Rydberg blockade on a triangulated polyhedron with 12 vertices, at detuning Δ = 4

Among 12 atoms, the blockaded pairs are the path 1–2–…–12, 1–4, 1–8, 1–9, 2–4, 2–7, 2–8, 3–5, 3–7, 4–9, 4–10, 5–7, 5–10, 6–10, 6–11, 7–11, 8–11, 8–12, 9–12, 10–12. No such pair may be doubly excited. In units of half the Rabi frequency, H = −Σ σˣᵢ − Δk on the allowed configurations, where k counts excited atoms and Δ = 4. Bound the lowest energy E₀.

Bounds, including those on Hψ/ψ, ⟨k⟩ and the cliques' levels, are rounded outwards (lower ones down, upper ones up) unless marked ≈. Widths come from the printed bounds.

Keeping the blockade only inside the cliques {1,4,9}, {2,3,7}, {5,6,10}, {8,11,12} enlarges the space, which can only lower the energy. Each clique is then a superatom whose drive grows as √size, with lowest level −(4 + √(16 + 4×3))/2 > −4.646, so E₀ ≥ −4×4.646 = −18.584.

Off-diagonal elements are ≤ 0, so E₀ ≥ min Hψ/ψ for any ψ > 0 (Barta). The N(k) configurations with k excitations leave at most F(k) atoms free to be excited. Take ψ = 1.54ᵏ. Then Hψ/ψ (last column) is lowest for an excited set that leaves the most free:
k | N | such a set | its free atoms | F | −k/1.54 − 4k − 1.54F ≥
0 | 1 | {} | {1…12} | 12 | −18.48
1 | 12 | {1} | {3,5,6,7,10,11,12} | 7 | −15.43
2 | 36 | {1,3} | {6,10,11,12} | 4 | −15.46
3 | 24 | {1,3,6} | {12} | 1 | −15.49
4 | 2 | {1,3,6,12} | {} | 0 | −18.6
So this ψ gives E₀ ≥ −18.60. From above, ψ = 11.2ᵏ weights the rows by N×125.44ᵏ, mostly k = 3 (8.7%) and k = 4 (91.2%). The unrounded weights give ⟨k⟩ ≥ 3.9106, so E₀ ≤ −(4 + 2/11.2)⟨k⟩ ≤ −16.34.

Now let ψ be any function of k. Barta gives E₀ ≥ −17.11 if every ratio r(k) = ψ(k+1)/ψ(k) has F(k)r(k) ≤ 17.11 − 4k − k/r(k−1). Rounding each down:
  r(0) = 17.11/12 → 1.425
  r(1) = (17.11 − 4 − 1/1.425)/7 → 1.772
  r(2) = (17.11 − 8 − 2/1.772)/4 → 1.995
  r(3) = (17.11 − 12 − 3/1.995)/1 → 3.606
and finally 17.11 − 16 − 4/3.606 ≈ 0.00074 ≥ 0. This is a tridiagonal eigenproblem with squared off-diagonals (k+1)F(k) = 12, 14, 12, 4. Rayleigh's upper bound replaces F(k) by its mean (k+1)N(k+1)/N(k), giving 12, 2²×36/12 ≈ 12.0, 3²×24/36 ≈ 6.00, 4²×2/24 ≈ 1.33.

Or each excited atom brings its own factor:
atoms | neighbours | factor | true occupation ≈
1, 3, 6, 12 | 1: {2,4,8,9} | 2.06 | 0.89
2, 5, 9, 11 | 2: {1,3,4,7,8} | 2.06 | 0.06
4, 7, 8, 10 | 4: {1,2,3,5,9,10} | 0.37 | 0.0002
Of the 75 configurations, none is worse than the first of these three:
  none excited, all free: −8×2.06 − 4×0.37 ≥ −17.960
  {2,5,9,11} excited, none free: −16 − 4/2.06 ≥ −17.942
  {1,3,6,12} excited, none free: −16 − 4/2.06 ≥ −17.942
So E₀ ≥ −17.960, against −18.60 with one factor.

Barta's and Rayleigh's bounds, each optimized separately, with parameters counted after symmetry and widths relative to the 0.9498 that driving provably gains below −16:
  ψ(k), from the two tridiagonal eigenvalues (4 parameters): [−17.1094, −16.3747], 77%
  a factor per excited atom (3 parameters): [−17.9423, −16.9493], 105%
  × a function of k (6 parameters): [−17.0331, −16.9495], 8.8%
  × a factor per free atom (9 parameters): [−16.9867, −16.9496], 3.9%
  × second-neighbour pair factors (14 parameters): [−16.9516, −16.9496], 0.21%
  eigenvector (all 75 configurations): [−16.9499, −16.9498]

With 14 parameters, the ψ found by minimizing ⟨H⟩ has min Hψ/ψ ≈ −20.88, while Barta's best ψ has ⟨H⟩ ≈ −16.9472.

Eigenvectors also give E₀ ≥ −16.0075 at Δ = 3.75 and −17.8984 at 4.25. By concavity in Δ, the ground state's ⟨k⟩ lies between 4(16.9498 − 16.0075) = 3.7692 and 4(17.8984 − 16.9498) = 3.7944. So a measurement finds one of the 2 maximum independent sets with probability ≥ ⟨k⟩ − 3 ≥ 0.7692 (numerically 0.80).